Weighted clusters for a compass-type model on the hyperkagome lattice, K = (−1, −1, −1)

Spins 1/2 with Pauli matrices σ = (X, Y, Z) sit on the infinite hyperkagome lattice (corner-sharing triangles in three dimensions). Its 3D cell has six sites (A1, A2, B1, B2, C1, C2), and B1(−1,−1,0) is B1 shifted by (−1,−1,0) cells. Each cell's twelve bonds form three symmetry classes:
class 1, K₁ = −1: x-bonds A1–B1, A2–B2; y-bonds A1–B2, A2–B1(−1,−1,0) (making chains)
class 2, K₂ = −1: x-bonds A1–C1, A2–C1(−1,0,0); y-bonds A1–C2, A2–C2(0,0,1) (making chains)
class 3, K₃ = −1: x-bonds B1–C2, B2–C2(0,0,1); y-bonds B1–C1(0,1,0), B2–C1 (making chains)
H = Σ K σᵞᵢσᵞⱼ counts each bond once. Here γ is the bond's own axis. Bound the ground-state energy per site, e.

Bounds are rounded outwards (lower ones down, upper ones up). Gaps and percentages come from the printed numbers.

Let k₁, k₂, k₃ be the means of ⟨σᵞσᵞ⟩ over each class. Then e = −(2/3)k₁ − (2/3)k₂ − (2/3)k₃. A symmetry that permutes the bonds' axes permutes X, Y and Z with them, by a rotation that includes time reversal if the permutation is odd. A site's half of its bonds splits by axis into anticommuting sums, with norms (1, 1) at A1, (1, 1) at B1 and (1, 1) at C1. Their squares add, so e ≥ −(1/3)√(1² + 1²) − (1/3)√(1² + 1²) − (1/3)√(1² + 1²) ≥ −1.4143.

Any state bounds e from above. These repeat a unit along the given cell vectors, perhaps with commuting or disjoint gates on top, so that interval arithmetic can evaluate them on the infinite lattice.
optimized unit | repeated by | e ≤
six unentangled spins | (1,0,0) (0,1,0) (0,0,1) | −1 + 10⁻⁶
six spins with 12 commuting gates exp(−iθSᶻSᶻ), one a bond, in local axes | (1,0,0) (0,1,0) (0,0,1) | −1.1256
one 13-site and one 11-site cluster | (1,2,1) (1,0,1) (1,0,−1) | −1.1000
one 13-site and one 11-site cluster joined by two 4-site and three 3-site gates | (2,1,2) (1,0,−1) (0,1,0) | −1.1338

For Anderson's cluster bound, spread one cell's total couplings, −4 for k₁, −4 for k₂ and −4 for k₃, over the matching terms in a cluster, to make an operator W. Averaged over its symmetry copies, ⟨W⟩ = 6e in the ground state, so e ≥ λ/6 for its lowest eigenvalue λ. The weights can be tuned, and other terms added with weights that cancel over equivalent places, since neither changes that average. These are six of 47 clusters tried with tuned weights, each the best trade-off of bound and simplicity in its size range, except V, picked as a weaker contrast:
I, A1 with its four neighbours: A1, B1, B2, C1, C2
II, A1 with its four neighbours and two further sites: A1, B1, B2, C1, C2, C1(0,1,0), C2(0,0,1)
III, a class-1 bond with its five neighbours and two further sites: A1, B1, C2, A2(1,1,0), C1(0,1,0), B2, C1, B2(0,1,0), A1(0,1,0)
IV, a triangle with its six neighbours and two further sites: A1, B1, C2, A2(0,0,−1), B2(0,0,−1), A2(1,1,0), C1(0,1,0), B2, C1, B2(0,1,0), A1(0,1,0)
V, B1 with its four neighbours and six further sites: B1, A1, A2(1,1,0), C2, C1(0,1,0), B2, B2(1,1,0), C1, C2(1,1,1), A2(1,0,0), A1(1,1,1)
VI, C1 with its four neighbours and eight further sites: C1, A1, A2(1,0,0), B2, B1(0,−1,0), C2(0,−1,0), C2(0,0,1), A2, A1(0,−1,0), C2, C2(1,0,1), B1, B2(1,0,0)

The table has certified lower bounds on e, with the number of free weights in brackets. The gap is from a row's best bound to the best trial state's energy, relative to that energy's magnitude, 1.1338.
cluster | sites | bonds by class | equal weights | tuned weights | added pair terms | added four-site terms | gap | seconds
I | 5 | 2+2+2 | −1.3322 | none free | none free | none free | 17% | <0.1
II | 7 | 2+2+4 | −1.2473 | −1.2473 (1) | −1.2473 (4) | none free | 10% | <0.1
III | 9 | 4+4+4 | −1.3146 | −1.2305 (9) | −1.2083 (40) | not run | 6.6% | 2
IV | 11 | 5+5+5 | −1.2917 | −1.2169 (12) | −1.1906 (78) | not run | 5.0% | 14
V | 11 | 4+6+4 | −1.2657 | −1.2316 (4) | −1.2013 (17) | not run | 6.0% | 3
VI | 13 | 6+6+6 | −1.2911 | −1.2227 (6) | −1.1886 (28) | not run | 4.8% | 35
On VI, tuned weights close 43% of the gap from −1.2911 and added pair terms 22%.

Number the sites of IV from 1 to 11. Each row's terms share its weight evenly.
for | terms | equal weight | mean in a ground state of that W | tuned weight
k₁ | 1–2 | −0.8 | 0.425 | −1.84
k₁ | 1–8 | −0.8 | 0.798 | −0.83
k₁ | 2–6 | −0.8 | 0.755 | −1.1
k₁ | 4–5 | −0.8 | 0.855 | −0.23
k₁ | 10–11 | −0.8 | 0.909 | 0
k₂ | 1–3 | −0.8 | 0.561 | −1.25
k₂ | 1–9 | −0.8 | 0.426 | −0.65
k₂ | 3–4 | −0.8 | 0.468 | −0.62
k₂ | 6–7 | −0.8 | 0.463 | −0.78
k₂ | 7–11 | −0.8 | 0.393 | −0.7
k₃ | 2–3 | −0.8 | 0.499 | −1.42
k₃ | 2–7 | −0.8 | 0.721 | −1.54
k₃ | 3–5 | −0.8 | 0.722 | −0.4
k₃ | 7–10 | −0.8 | 0.805 | −0.43
k₃ | 8–9 | −0.8 | 0.886 | −0.21
Equal weights let k₁ be 0.425 on 1–2 but 0.909 on the equivalent 10–11. Tuning gives these two terms the weights −1.8 and 0, and both means become 0.625 in a mixture of the tuned W's lowest states. With these rounded weights, interval Cholesky factorization proves W ≥ −7.3011, so e ≥ −1.2169.

The best lower bound is the table's entry for VI with added pair terms, whose certificate isn't printed. So −1.1886 ≤ e ≤ −1.1338, which is 0.1338 to 0.1886 below the unentangled state's −1. Diagonalizing 12 sites with periods (1,1,0) (1,0,1) (0,1,1) gives an uncertified −1.1779.
uncertified mean | optimum of cluster VI | best trial state | difference × coefficient in e
k₁ | 0.5926 | 0.5687 | 0.0159
k₂ | 0.6030 | 0.5576 | 0.0303
k₃ | 0.5872 | 0.5745 | 0.0085
The last column adds up to 0.0547, which differs from cluster VI's gap of 0.0548 owing to rounding.

Retuning cluster IV, without added terms, at other values of K₃ gives these bounds, beside its uncertified means:
K₃ | e ≥ | k₁ | k₂ | k₃
−1.75 | −1.5344 | 0.61 | 0.54 | 0.66
−1.5 | −1.4261 | 0.62 | 0.56 | 0.64
−1.25 | −1.3200 | 0.62 | 0.57 | 0.63
−0.75 | −1.1181 | 0.63 | 0.62 | 0.58
−0.5 | −1.0259 | 0.63 | 0.64 | 0.53
0 | −0.8889 | 0.67 | 0.67 | −0.002
Used as a trial state at another K₃, the original ground state has energy e + ((2/3)k₃)(K₃ + 1), which can't be below that row's bound. Since e ≤ −1.1338, K₃ = 0 gives k₃ ≥ (−0.8889 + 1.1338)/(2/3) ≥ 0.367 and K₃ = −1.75 gives k₃ ≤ (−1.5344 + 1.1338)/(−0.5) ≤ 0.802.